At which order in the interaction does each density-matrix bound fail? Singlet H₂PB, (8e, 8o)

The model geometry, chosen for the singlet, is Cs, with these bond lengths in Å: B–P 1.95; each P–H 1.44. Angles: H1–P–H2 93°, H1–P–B 84°. H is the Coulomb Hamiltonian of 8 electrons in the 8 active orbitals of a ¹A′ CASSCF/cc-pVDZ solution, with 7 inner orbitals (6 a′, 1 a″) kept full. The orbitals listed are the canonical Hartree–Fock orbitals of this H. This finite model is defined by its integrals in double precision, and its lower bounds say nothing about the continuum.

Orbitals (Cs labels; main atomic weights):
1 (a′): σ(P–H); P 3s 43%, H 1s 31%
2 (a″): σ(P–H); H 1s 51%, P 3p 44%
3 (a′): on P; P 3p 62%, P 3s 18%
4 (a′): on B; B 2s 73%, B 2p 25%
5 (a″), 6 (a′): B 2p
7 (a″): σ*(P–H); P 3p 55%, H 1s 41%
8 (a′): σ*(P–H); H 1s 47%, P 3p 38%

The determinant Φ with occupations |22220000⟩ lies at −366.4556 hartree. E is H's lowest singlet eigenvalue, in millihartree (mEh) from there, and −E will be called the correlation energy. Now let F be Φ's Fock operator and H(λ) = F + λ(H − F), with integrals again in double precision. E(λ) is its lowest singlet eigenvalue minus ⟨Φ|H(λ)|Φ⟩. How do the lower bounds on E(λ)/λ² depend on λ?

Energy bounds are rounded outwards (lower ones down, upper ones up). The gaps and percentages that follow come from the printed numbers.

⟨H⟩ is linear in the one- and two-electron density matrices (the moments), so its minimum under conditions that every state obeys is a lower bound, here certified in interval arithmetic. The minimizing moments are called the optimum. With annihilators a, occupations n = a†a and their total N, ⟨B†B⟩ ≥ 0 for any linear combination B of monomials aa (D), a†a† (Q) or a†a (G). For aaa (T1) or a†aa (T2), the three-electron terms cancel in ⟨B†B + BB†⟩ ≥ 0. The moments are spin-invariant, and obey the sum rules ⟨X(N − 8)⟩ = ⟨XS_z⟩ = 0 for X = 1 or a†a.

The orbital energies are −706, −535, −433, −391, 156, 167, 327, 452 mEh. As λ → 0, E/λ² tends to the MP2 energy. In it, moving electrons i,j → a,b gives −c(x² + y² − xy)/Δ, with the repulsion integrals x = (i,a|j,b) and y = (i,b|j,a), the rise Δ in orbital energies, and c = 1, 2 or 4 orderings of the indices. The largest terms are:
4,4 → 6,6: (4,6|4,6) = 93, so −93²/1116 = −7.8
4,4 → 5,5: (4,5|4,5) = 91, so −91²/1094 = −7.6
2,3 → 7,8: (2,7|3,8) = −40 and (2,8|3,7) = −41, so −4×(40² + 41² − 40×41)/1747 = −3.8
2,2 → 7,7: (2,7|2,7) = 77, so −77²/1724 = −3.4
1,2 → 7,8: (1,7|2,8) = −34 and (1,8|2,7) = −41, so −4×(34² + 41² − 34×41)/2020 = −2.9
3,3 → 7,7: (3,7|3,7) = 62, so −62²/1520 = −2.5
2,2 → 8,8: (2,8|2,8) = 70, so −70²/1974 = −2.5
From unrounded integrals, all terms add up to −40.84 (uncertified).

Bounds on E/λ², from above by the numerically exact full-CI state Ψ, with each gap as a share of that correlation energy. Pauli caps each spin orbital at one electron, and – was not solved. At λ = 2, the lowest state is no longer one that resembles Φ.
λ | weight of Φ | upper | D+Pauli | DQ | DG | DQG | DQG+T1 | DQG+T1+T2
1/32 | 0.99997 | −41.388 | −43028 (103863%) | −124.2 (200%) | −49.69 (20%) | −46.70 (13%) | −43.115 (4.2%) | –
1/16 | 0.99988 | −41.957 | −21674 (51558%) | −123.9 (195%) | −50.37 (20%) | −47.33 (13%) | −43.682 (4.1%) | –
1/8 | 0.9995 | −43.1486 | −10999 (25391%) | −124.0 (187%) | −51.79 (20%) | −48.64 (13%) | −44.874 (4.0%) | −43.1496 (0.0023%)
1/4 | 0.9977 | −45.7645 | −5668 (12285%) | −125.7 (175%) | −54.93 (20%) | −51.55 (13%) | −47.517 (3.8%) | −45.7682 (0.0081%)
1/2 | 0.9880 | −52.1733 | −3024 (5696%) | −133.8 (156%) | −62.72 (20%) | −58.79 (13%) | −54.094 (3.7%) | −52.1949 (0.041%)
1 | 0.903 | −72.9106 | −1802 (2372%) | −548 (652%) | −88.75 (22%) | −83.41 (14%) | −75.79 (3.9%) | −73.1097 (0.27%)
2 | 0.000 | −178.64 | −1280 (617%) | −1019 (470%) | −227.7 (27%) | −212.3 (19%) | −200.0 (12%) | −195.83 (9.6%)
−1/2 | 0.9952 | −33.7500 | −5006 (14733%) | −159.6 (373%) | −40.86 (21%) | −38.97 (15%) | −35.681 (5.7%) | −33.7702 (0.060%)
−1 | 0.986 | −28.9083 | −3279 (11243%) | −1149 (3875%) | −37.78 (31%) | −37.00 (28%) | −31.76 (9.9%) | −29.0211 (0.39%)
seconds at λ = 1 | – | – | 0.1 | 0.1 | 0.2 | 0.2 | 0.5 | 4.1

If a gap in E goes as λᵖ, then doubling λ multiplies the gap in E/λ² by 2ᵖ⁻².
conditions | λ | p
D+Pauli | 1/32 to 1/16 | 2 + log₂(21632.043/42986.612) = 1.0
DQ | 1/32 to 1/16 | 2 + log₂(81.943/82.812) = 2.0
DG | 1/32 to 1/16 | 2 + log₂(8.413/8.302) = 2.0
DQG | 1/32 to 1/16 | 2 + log₂(5.373/5.312) = 2.0
DQG+T1 | 1/32 to 1/16 | 2 + log₂(1.725/1.727) = 2.0
DQG+T1+T2 | 1/4 to 1/2 | 2 + log₂(0.0216/0.0037) = 4.5
To judge by these couplings: D+Pauli fails already at first order; DQ, DG, DQG and DQG+T1 get the second-order (MP2) term wrong; DQG+T1+T2 has an error that falls much faster than λ².

An eigenvalue is the least value of a condition's mean square over B with coefficients of norm 1. These are uncertified, like the moments below (– if above −10⁻⁵).
λ | 1/8 | 1/4 | 1/2 | 1 | 2 | −1/2 | −1
G at the DQ optimum | −0.0047 | −0.018 | −0.073 | −1.7 | −2.6 | −0.093 | −2.9
T1 at the DQG optimum | −0.00009 | −0.00039 | −0.0018 | −0.014 | −0.14 | −0.0011 | −0.0053
T2 at the DQG optimum | −0.00015 | −0.00068 | −0.0036 | −0.027 | −0.20 | −0.0018 | −0.0098

At λ = 1/4, the DQ optimum violates G, for example on orbital 4 [on B]. For B = a†₄↑a₄↓, B†B = (1−n₄↑)n₄↓ = n₄↓ − n₄↑n₄↓ has the rounded mean 0.0000 in Ψ, but −0.0018 in that optimum.

At λ = 1/4, the DQG optimum violates T1, for example on orbitals 3 [on P], 4 [on B] and 6 [B 2p]. Take B₁ = a₄↓a₄↑a₃↑ and B₂ = a₆↓a₆↑a₃↑ (braces are anticommutators).
rounded mean of | Ψ | DQG
{B₁†, B₁} = n₃↑n₄↑n₄↓ + (1−n₃↑)(1−n₄↑)(1−n₄↓) = 1 − n₃↑ − n₄↑ − n₄↓ + n₃↑n₄↑ + n₃↑n₄↓ + n₄↑n₄↓ | 0.99839 | 0.99892
{B₂†, B₂} = n₃↑n₆↑n₆↓ + (1−n₃↑)(1−n₆↑)(1−n₆↓) | 0.00089 | 0.00050
{B₁†, B₂} = [n₃↑ + (1−n₃↑)]a†₄↑a†₄↓a₆↓a₆↑ = a†₄↑a†₄↓a₆↓a₆↑ | −0.02431 | −0.02473
In the last column the cross term's size exceeds the Cauchy–Schwarz limit √(0.99892×0.00050) = 0.02235. For B = B₁ + 32B₂, ⟨B†B + BB†⟩ = 0.99892 + 1024×0.00050 − 64×0.02473 = −0.07180, against 0.35391 in Ψ.

At λ = 2, the DQ optimum violates G, for example on orbitals 2 [σ(P–H)] and 4 [on B]. For B = a†₂↑a₄↑, B†B = (1−n₂↑)n₄↑ = n₄↑ − n₂↑n₄↑ has the mean 0.302 in Ψ, but −0.471 in that optimum.

At λ = 2, the DQG optimum violates T1, for example on orbitals 1, 2 [σ(P–H)] and 8 [σ*(P–H)]. Take B₁ = a₈↑a₂↓a₁↑ and B₂ = a₈↓a₂↑a₁↑.
rounded mean of | Ψ | DQG
{B₁†, B₁} = n₁↑n₂↓n₈↑ + (1−n₁↑)(1−n₂↓)(1−n₈↑) = 1 − n₁↑ − n₂↓ − n₈↑ + n₁↑n₂↓ + n₁↑n₈↑ + n₂↓n₈↑ | 0.089 | 0.007
{B₂†, B₂} = n₁↑n₂↑n₈↓ + (1−n₁↑)(1−n₂↑)(1−n₈↓) | 0.059 | 0.005
{B₁†, B₂} = [n₁↑ + (1−n₁↑)]a†₂↓a†₈↑a₈↓a₂↑ = a†₂↓a†₈↑a₈↓a₂↑ | −0.017 | 0.030
In the last column the cross term's size exceeds the Cauchy–Schwarz limit √(0.007×0.005) = 0.006. For B = B₁ − B₂, ⟨B†B + BB†⟩ = 0.007 + 0.005 − 2×0.030 = −0.048, against 0.182 in Ψ.

At λ = −1, the DG optimum violates Q, for example on orbitals 2 [σ(P–H)], 3 [on P] and 5, 6 [B 2p]. Take B₁ = a†₂↑a†₅↓ and B₂ = a†₃↓a†₆↑.
rounded mean of | Ψ | DG
B₁†B₁ = (1−n₂↑)(1−n₅↓) = 1 − n₂↑ − n₅↓ + n₂↑n₅↓ | 0.00328 | 0.00093
B₂†B₂ = (1−n₃↓)(1−n₆↑) = 1 − n₃↓ − n₆↑ + n₃↓n₆↑ | 0.00241 | −0.00003
B₁†B₂ = a₅↓a₂↑a†₃↓a†₆↑ = a†₃↓a†₆↑a₅↓a₂↑ | −0.00001 | −0.00065
The last column's −0.00003 for B₂ is already impossible, and the cross term makes it worse. For B = B₁ + 2B₂, ⟨B†B⟩ = 0.00093 − 4×0.00003 − 4×0.00065 = −0.00179, against 0.01288 in Ψ.

The DQ gap is 30 times the DG gap with repulsion (λ = 1), and 126 times it with attraction (λ = −1).